A lower bound worked in full for singlet H₂PB with P–H at 2.1 Å, (4e, 4o)

The model geometry, chosen for the singlet, is Cs, with these bond lengths in Å: B–P 1.95; each P–H 1.44. Angles: H1–P–H2 93°, H1–P–B 84°. From there P–H1 and P–H2 are set to 2.1 Å, the pieces moving rigidly. H is the Coulomb Hamiltonian of 4 electrons in the 4 natural orbitals of a ¹A′ CASSCF/cc-pVDZ solution, with 9 inner orbitals (8 a′, 1 a″) kept full.

Orbitals (Cs labels; main atomic weights):
1 (a′): σ(P–H); P 3p 47%, H 1s 46%
2 (a″): σ(P–H); H 1s 50%, P 3p 45%
3 (a′): σ*(P–H); H 1s 51%, P 3p 41%
4 (a″): σ*(P–H); H 1s 50%, P 3p 46%

With E_pq = Σ_σ a†_pσ a_qσ, and leaving out the constant energy of the nuclei and inner orbitals, H = Σ h_pq E_pq + ½ Σ (pq|rs)(E_pq E_rs − δ_qr E_ps). The integrals below, rounded to whole millihartrees (mEh), define this finite model, whose lower bounds say nothing about the continuum. Those not related to them by permutation symmetry are zero.
h₁₁ = −1306, h₂₂ = −1321, h₃₃ = −1107, h₄₄ = −1087, h₁₃ = 32, h₂₄ = −25
(11|11) = 329, (22|22) = 337, (33|33) = 358, (44|44) = 348, (11|22) = 321, (11|33) = 336, (11|44) = 321, (22|33) = 331, (22|44) = 334, (33|44) = 337
(12|12) = 81, (13|13) = 85, (14|14) = 59, (23|23) = 63, (24|24) = 89, (34|34) = 86
(11|13) = −2, (11|24) = −12, (12|14) = −56, (12|23) = 58, (12|34) = −79, (13|22) = 16, (13|24) = −76, (13|33) = 5, (13|44) = 12, (14|23) = −59, (14|34) = 61, (22|24) = −8, (23|34) = −63, (24|33) = −19, (24|44) = −1

Enclose its lowest singlet energy E by a trial state and a certificate short enough to check.

Energy bounds are rounded outwards (lower ones down, upper ones up), and floors on eigenvalues and the certificate's constant are rounded down. Gaps come from the printed energies.

The determinant Φ with occupations |2200⟩ has E₀ = 2h₁₁ + 2h₂₂ + (11|11) + (22|22) + 4(11|22) − 2(12|12) = −3466. These orthogonal functions have its spin:
E₄₂²Φ/2, with coupling to Φ (24|24) = 89, lies −2h₂₂ + 2h₄₄ − (22|22) + (44|44) − 4(11|22) + 4(11|44) + 2(12|12) − 2(14|14) = 523 above it
E₃₁²Φ/2, with coupling to Φ (13|13) = 85, lies −2h₁₁ + 2h₃₃ − (11|11) + (33|33) − 4(11|22) + 4(22|33) + 2(12|12) − 2(23|23) = 503 above it
E₃₂E₄₁Φ, with squared norm 4 and coupling to Φ −2(13|24) + 4(14|23) = −84
E₃₁²E₄₂²Φ/4, with coupling to Φ 0
On Φ and these, H − E₀ has the lower triangle [0; 89, 523; 85, 0, 503; −84, 310, 310, 2306; 0, 85, 89, −84, 960]. The coefficients 1, −0.21, −0.21, 0.09, 0.04 give E ≤ −3466 − 49.7028/1.1222 ≤ −3510.29. Full CI, which is numerically exact, gives E ≤ −3544.586, so the correlation energy E₀ − E is 78.586 mEh.

On 4 electrons, H is a sum over pairs of K = (h + h′)/3 + v, where h and h′ act on the pair's two electrons and v is their repulsion. A singlet has on average 3 singlet and 3 triplet pairs. Each costs at least K's lowest eigenvalue for its spin (the D condition). The normalized pair 11 has 2×(−1306)/3 + 329 = −541.7, and 12 has (−1306 − 1321)/3 + 321 ± 81. Here are K's blocks, as rounded lower triangles, each with a floor on its eigenvalues that was proved by exact elimination.
Singlet 11, 13, 22, 24, 33, 44: [−541.7; 12.3, −383.3; 81.0, 82.0, −543.7; −79.2, −138.0, −23.1, −379.7; 85.0, 22.2, 63.0, −89.1, −380.0; 59.0, 86.3, 89.0, −13.2, 86.0, −376.7] ≥ −653.7
Singlet 12, 14, 23, 34: [−473.7; −76.3, −417.7; 84.7, −155.0, −415.3; −135.0, 83.7, −90.3, −308.3] ≥ −572.4
Triplet 12, 14, 23, 34: [−635.7; 35.7, −535.7; 31.3, −3.0, −541.3; −17.0, −38.3, −35.7, −480.3] ≥ −655.6
Triplet 13, 24: [−553.3; −20.0, −557.7] ≥ −575.7
So E ≥ −3×653.7 − 3×655.6 = −3927.9, a gap of 488% of the correlation energy.

Holes give the Q condition. The full shell has the Fock elements F₁₁ = −1306 + 329 + 2×321 − 81 + 2×336 − 85 + 2×321 − 59 = 754, F₂₂ = −1321 + 337 + 2×321 − 81 + 2×331 − 63 + 2×334 − 89 = 755, F₃₃ = −1107 + 358 + 2×336 − 85 + 2×331 − 63 + 2×337 − 86 = 1025, F₄₄ = −1087 + 348 + 2×321 − 59 + 2×334 − 89 + 2×337 − 86 = 1011, F₁₃ = −28 and F₂₄ = 23, and the energy tr(h + F) = −1276. Its 4 holes have −F for h and the same repulsion, and form 3 singlet and 3 triplet pairs.
Singlet 11, 13, 22, 24, 33, 44: [−173.7; 10.4, −172.0; 81.0, 82.0, −166.3; −79.2, −138.0, −22.2, −165.7; 85.0, 20.3, 63.0, −89.1, −325.3; 59.0, 86.3, 89.0, −12.3, 86.0, −326.0] ≥ −448.2
Singlet 12, 14, 23, 34: [−101.0; −75.7, −208.3; 83.3, −155.0, −199.3; −135.0, 82.3, −89.7, −255.7] ≥ −359.2
Triplet 12, 14, 23, 34: [−263.0; 36.3, −326.3; 32.7, −3.0, −325.3; −17.0, −39.7, −36.3, −427.7] ≥ −451.5
Triplet 13, 24: [−342.0; −20.0, −343.7] ≥ −362.9
So E ≥ −1276 − 3×448.2 − 3×451.5 = −3975.1, a gap of 548%.

Subtracting squares first does better. Let γ_pq = ⟨E_pq⟩ and Γ_pq,rs = Σ_στ ⟨a†_pσ a†_qτ a_sτ a_rσ⟩ = Γ_qp,sr = Γ_rs,pq in a real state, so that ⟨H⟩ = Σ h_pq γ_pq + ½ Σ (pr|qs) Γ_pq,rs. ‖B‖² is ⟨B†B⟩ summed over any spin components, P†_pq = a†_p↑a†_q↓ + a†_q↑a†_p↓ (one term if p = q), and σ_pq = a†_p σ a_q with Pauli's matrices.
s₁ = ‖P†₁₂ + 0.7P†₂₃ − 0.61P†₁₄ − 0.31P†₃₄‖² = 3.9164 − 1.3721γ₁₁ − 1.49γ₂₂ − 0.5861γ₃₃ − 0.4682γ₄₄ − 1.7782γ₁₃ + 1.654γ₂₄ + Γ₁₂,₁₂ + Γ₁₂,₂₁ + 0.3721Γ₁₄,₁₄ + 0.3721Γ₁₄,₄₁ + 0.49Γ₂₃,₂₃ + 0.49Γ₂₃,₃₂ + 0.0961Γ₃₄,₃₄ + 0.0961Γ₃₄,₄₃ − 1.22Γ₁₂,₁₄ + 1.4Γ₁₂,₂₃ + 1.4Γ₁₂,₃₂ − 0.62Γ₁₂,₃₄ − 1.22Γ₁₂,₄₁ − 0.62Γ₁₂,₄₃ − 0.854Γ₁₄,₂₃ − 0.854Γ₁₄,₃₂ + 0.3782Γ₁₄,₃₄ + 0.3782Γ₁₄,₄₃ − 0.434Γ₂₃,₃₄ − 0.434Γ₂₃,₄₃
s₂ = ‖P†₂₂ + 0.9P†₁₁ + 0.33P†₄₄ + 0.29P†₃₃‖² = 2.003 − 0.81γ₁₁ − γ₂₂ − 0.0841γ₃₃ − 0.1089γ₄₄ + 0.405Γ₁₁,₁₁ + 0.5Γ₂₂,₂₂ + 0.04205Γ₃₃,₃₃ + 0.05445Γ₄₄,₄₄ + 0.9Γ₁₁,₂₂ + 0.261Γ₁₁,₃₃ + 0.297Γ₁₁,₄₄ + 0.29Γ₂₂,₃₃ + 0.33Γ₂₂,₄₄ + 0.0957Γ₃₃,₄₄
s₃ = ‖P†₁₃ + 0.98P†₂₂ − 0.89P†₂₄ + 0.22P†₄₄‖² = 4.593 − γ₁₁ − 1.7525γ₂₂ − γ₃₃ − 0.8405γ₄₄ + 2.136γ₂₄ + Γ₁₃,₁₃ + Γ₁₃,₃₁ + 0.4802Γ₂₂,₂₂ + 0.7921Γ₂₄,₂₄ + 0.7921Γ₂₄,₄₂ + 0.0242Γ₄₄,₄₄ + 1.96Γ₁₃,₂₂ − 1.78Γ₁₃,₂₄ − 1.78Γ₁₃,₄₂ + 0.44Γ₁₃,₄₄ − 1.7444Γ₂₂,₂₄ + 0.2156Γ₂₂,₄₄ − 0.3916Γ₂₄,₄₄
s₄ = ‖P†₂₄ − 0.98P†₁₁ − 0.64P†₁₃ − 0.23P†₃₃‖² = 3.8325 − 1.37γ₁₁ − γ₂₂ − 0.4625γ₃₃ − γ₄₄ − 1.5488γ₁₃ + 0.4802Γ₁₁,₁₁ + 0.4096Γ₁₃,₁₃ + 0.4096Γ₁₃,₃₁ + Γ₂₄,₂₄ + Γ₂₄,₄₂ + 0.02645Γ₃₃,₃₃ + 1.2544Γ₁₁,₁₃ − 1.96Γ₁₁,₂₄ + 0.2254Γ₁₁,₃₃ − 1.28Γ₁₃,₂₄ + 0.2944Γ₁₃,₃₃ − 1.28Γ₁₃,₄₂ − 0.46Γ₂₄,₃₃
s₅ = ‖E₁₃ − 0.47E₂₄ − 0.31E₄₂ + 0.26E₃₁‖² = 0.0676γ₁₁ + 0.0961γ₂₂ + γ₃₃ + 0.2209γ₄₄ + 1.0676Γ₁₃,₃₁ + 0.317Γ₂₄,₄₂ + 0.52Γ₁₁,₃₃ − 0.8644Γ₁₂,₃₄ − 1.1012Γ₁₄,₃₂ + 0.2914Γ₂₂,₄₄
s₆ = ‖P†₂₃ − 0.91P†₁₂ − 0.47P†₁₄ + 0.22P†₃₄‖² = 4.1948 − 1.049γ₁₁ − 1.8281γ₂₂ − 1.0484γ₃₃ − 0.2693γ₄₄ + 2.0268γ₁₃ − 1.2954γ₂₄ + 0.8281Γ₁₂,₁₂ + 0.8281Γ₁₂,₂₁ + 0.2209Γ₁₄,₁₄ + 0.2209Γ₁₄,₄₁ + Γ₂₃,₂₃ + Γ₂₃,₃₂ + 0.0484Γ₃₄,₃₄ + 0.0484Γ₃₄,₄₃ + 0.8554Γ₁₂,₁₄ − 1.82Γ₁₂,₂₃ − 1.82Γ₁₂,₃₂ − 0.4004Γ₁₂,₃₄ + 0.8554Γ₁₂,₄₁ − 0.4004Γ₁₂,₄₃ − 0.94Γ₁₄,₂₃ − 0.94Γ₁₄,₃₂ − 0.2068Γ₁₄,₃₄ − 0.2068Γ₁₄,₄₃ + 0.44Γ₂₃,₃₄ + 0.44Γ₂₃,₄₃
s₇ = ‖σ₃₄ − 0.82σ₁₂ + 0.64σ₄₃‖² = 2.0172γ₂₂ + 1.2288γ₃₃ + 3γ₄₄ − 1.3448Γ₁₂,₁₂ − 0.6724Γ₁₂,₂₁ − 2.8192Γ₃₄,₃₄ − 1.4096Γ₃₄,₄₃ + 1.0496Γ₁₃,₂₄ + 2.0992Γ₁₃,₄₂ + 1.64Γ₁₄,₂₃ + 3.28Γ₁₄,₃₂ − 3.84Γ₃₃,₄₄
s₈ = ‖P†₁₄ + 0.62P†₂₃ + 0.17P†₁₂ − 0.03P†₃₄‖² = 2.8284 − 1.0289γ₁₁ − 0.4133γ₂₂ − 0.3853γ₃₃ − 1.0009γ₄₄ − 0.1508γ₁₃ − 0.3028γ₂₄ + 0.0289Γ₁₂,₁₂ + 0.0289Γ₁₂,₂₁ + Γ₁₄,₁₄ + Γ₁₄,₄₁ + 0.3844Γ₂₃,₂₃ + 0.3844Γ₂₃,₃₂ + 0.0009Γ₃₄,₃₄ + 0.0009Γ₃₄,₄₃ + 0.34Γ₁₂,₁₄ + 0.2108Γ₁₂,₂₃ + 0.2108Γ₁₂,₃₂ − 0.0102Γ₁₂,₃₄ + 0.34Γ₁₂,₄₁ − 0.0102Γ₁₂,₄₃ + 1.24Γ₁₄,₂₃ + 1.24Γ₁₄,₃₂ − 0.06Γ₁₄,₃₄ − 0.06Γ₁₄,₄₃ − 0.0372Γ₂₃,₃₄ − 0.0372Γ₂₃,₄₃

In ⟨H⟩ − 85.2s₁ − 76s₂ − 43s₃ − 43s₄ − 36s₅ − 15.6s₆ − 9.8s₇ − 2.6s₈, these coefficients change:
constant: −3.9164×85.2 − 2.003×76 − 4.593×43 − 3.8325×43 − 4.1948×15.6 − 2.8284×2.6 ≥ −921
γ₁₁: −1306 + 1.3721×85.2 + 0.81×76 + 43 + 1.37×43 − 0.0676×36 + 1.049×15.6 + 1.0289×2.6 ≈ −1009.02
γ₂₂: −1321 + 1.49×85.2 + 76 + 1.7525×43 + 43 − 0.0961×36 + 1.8281×15.6 − 2.0172×9.8 + 0.4133×2.6 ≈ −993.33
γ₃₃: −1107 + 0.5861×85.2 + 0.0841×76 + 43 + 0.4625×43 − 36 + 1.0484×15.6 − 1.2288×9.8 + 0.3853×2.6 ≈ −1018.47
γ₄₄: −1087 + 0.4682×85.2 + 0.1089×76 + 0.8405×43 + 43 − 0.2209×36 + 0.2693×15.6 − 3×9.8 + 1.0009×2.6 ≈ −990.24
γ₁₃: 64 + 1.7782×85.2 + 1.5488×43 − 2.0268×15.6 + 0.1508×2.6 ≈ 250.88
γ₂₄: −50 − 1.654×85.2 − 2.136×43 + 1.2954×15.6 + 0.3028×2.6 ≈ −261.77
Γ₁₁,₁₁: 164.5 − 0.405×76 − 0.4802×43 ≈ 113.07
Γ₁₂,₁₂: 321 − 85.2 − 0.8281×15.6 + 1.3448×9.8 − 0.0289×2.6 ≈ 235.99
Γ₁₂,₂₁: 81 − 85.2 − 0.8281×15.6 + 0.6724×9.8 − 0.0289×2.6 ≈ −10.6
Γ₁₃,₁₃: 336 − 43 − 0.4096×43 ≈ 275.39
Γ₁₃,₃₁: 85 − 43 − 0.4096×43 − 1.0676×36 ≈ −14.05
Γ₁₄,₁₄: 321 − 0.3721×85.2 − 0.2209×15.6 − 2.6 ≈ 283.25
Γ₁₄,₄₁: 59 − 0.3721×85.2 − 0.2209×15.6 − 2.6 ≈ 21.25
Γ₂₂,₂₂: 168.5 − 0.5×76 − 0.4802×43 ≈ 109.85
Γ₂₃,₂₃: 331 − 0.49×85.2 − 15.6 − 0.3844×2.6 ≈ 272.65
Γ₂₃,₃₂: 63 − 0.49×85.2 − 15.6 − 0.3844×2.6 ≈ 4.65
Γ₂₄,₂₄: 334 − 0.7921×43 − 43 ≈ 256.94
Γ₂₄,₄₂: 89 − 0.7921×43 − 43 − 0.317×36 ≈ 0.53
Γ₃₃,₃₃: 179 − 0.04205×76 − 0.02645×43 ≈ 174.67
Γ₃₄,₃₄: 337 − 0.0961×85.2 − 0.0484×15.6 + 2.8192×9.8 − 0.0009×2.6 ≈ 355.68
Γ₃₄,₄₃: 86 − 0.0961×85.2 − 0.0484×15.6 + 1.4096×9.8 − 0.0009×2.6 ≈ 90.87
Γ₄₄,₄₄: 174 − 0.05445×76 − 0.0242×43 ≈ 168.82
Γ₁₁,₁₃: −4 − 1.2544×43 ≈ −57.94
Γ₁₁,₂₂: 81 − 0.9×76 = 12.6
Γ₁₁,₂₄: −112 + 1.96×43 = −27.72
Γ₁₁,₃₃: 85 − 0.261×76 − 0.2254×43 − 0.52×36 ≈ 36.75
Γ₁₁,₄₄: 59 − 0.297×76 ≈ 36.43
Γ₁₂,₁₄: −24 + 1.22×85.2 − 0.8554×15.6 − 0.34×2.6 ≈ 65.72
Γ₁₂,₂₃: 116 − 1.4×85.2 + 1.82×15.6 − 0.2108×2.6 ≈ 24.56
Γ₁₂,₃₂: 32 − 1.4×85.2 + 1.82×15.6 − 0.2108×2.6 ≈ −59.44
Γ₁₂,₃₄: −152 + 0.62×85.2 + 0.8644×36 + 0.4004×15.6 + 0.0102×2.6 ≈ −61.78
Γ₁₂,₄₁: −112 + 1.22×85.2 − 0.8554×15.6 − 0.34×2.6 ≈ −22.28
Γ₁₂,₄₃: −118 + 0.62×85.2 + 0.4004×15.6 + 0.0102×2.6 ≈ −58.9
Γ₁₃,₂₂: 116 − 1.96×43 = 31.72
Γ₁₃,₂₄: −158 + 1.78×43 + 1.28×43 − 1.0496×9.8 ≈ −36.71
Γ₁₃,₃₃: 10 − 0.2944×43 ≈ −2.66
Γ₁₃,₄₂: −118 + 1.78×43 + 1.28×43 − 2.0992×9.8 ≈ −6.99
Γ₁₃,₄₄: 122 − 0.44×43 = 103.08
Γ₁₄,₂₃: −158 + 0.854×85.2 + 0.94×15.6 − 1.64×9.8 − 1.24×2.6 ≈ −89.87
Γ₁₄,₃₂: −152 + 0.854×85.2 + 1.1012×36 + 0.94×15.6 − 3.28×9.8 − 1.24×2.6 = −60.3
Γ₁₄,₃₄: 24 − 0.3782×85.2 + 0.2068×15.6 + 0.06×2.6 ≈ −4.84
Γ₁₄,₄₃: 122 − 0.3782×85.2 + 0.2068×15.6 + 0.06×2.6 ≈ 93.16
Γ₂₂,₂₄: −16 + 1.7444×43 ≈ 59.01
Γ₂₂,₃₃: 63 − 0.29×76 = 40.96
Γ₂₂,₄₄: 89 − 0.33×76 − 0.2156×43 − 0.2914×36 ≈ 44.16
Γ₂₃,₃₄: −126 + 0.434×85.2 − 0.44×15.6 + 0.0372×2.6 ≈ −95.79
Γ₂₃,₄₃: −38 + 0.434×85.2 − 0.44×15.6 + 0.0372×2.6 ≈ −7.79
Γ₂₄,₃₃: −126 + 0.46×43 = −106.22
Γ₂₄,₄₄: −2 + 0.3916×43 ≈ 14.84
Γ₃₃,₄₄: 86 − 0.0957×76 + 3.84×9.8 ≈ 116.36
Sharing each, unrounded, among its equal moments gives new integrals, and a new K.
Singlet 11, 13, 22, 24, 33, 44: [−446.54; 18.16, −414.49; 12.60, 22.43, −442.52; −19.60, −21.85, −19.97, −403.72; 36.75, 57.25, 40.96, −75.11, −329.65; 36.43, 72.89, 44.16, −51.21, 116.36, −322.52] ≥ −457.73
Singlet 12, 14, 23, 34: [−442.07; −21.91, −361.92; 24.38, −75.09, −393.29; −60.34, 85.97, −95.42, −223.02] ≥ −457.60
Triplet 12, 14, 23, 34: [−420.86; 0.37, −404.42; 0.19, −14.79, −402.60; −1.44, −7.19, −0.37, −404.76] ≥ −421.01
Triplet 13, 24: [−386.40; −14.86, −404.78] ≥ −413.07
So E ≥ −921 − 3×457.73 − 3×421.01 = −3557.22, a gap of 16%, and with the short trial state −3557.22 ≤ E ≤ −3510.29.

What each square buys, with the weights optimized afresh each time:
square | E ≥ with those up to it | E ≥ with all but it
s₁ | −3723.2 | −3761
s₂ | −3636.0 | −3675.3
s₃ | −3618.8 | −3610.1
s₄ | −3601.7 | −3606.0
s₅ | −3578.7 | −3590.4
s₆ | −3572.7 | −3575.4
s₇ | −3557.5 | −3570.9
s₈ | −3556.5 | −3557.5

A semidefinite program over all squares of aa, a†a† and a†a (DQG) certifies −3545.983 (a gap of 1.8%, in 0.02 s). Adding T1 and T2′, the sums of two squares of cubic operators whose three-electron terms cancel, gives −3544.609 (a gap of 0.029%, in 0.04 s).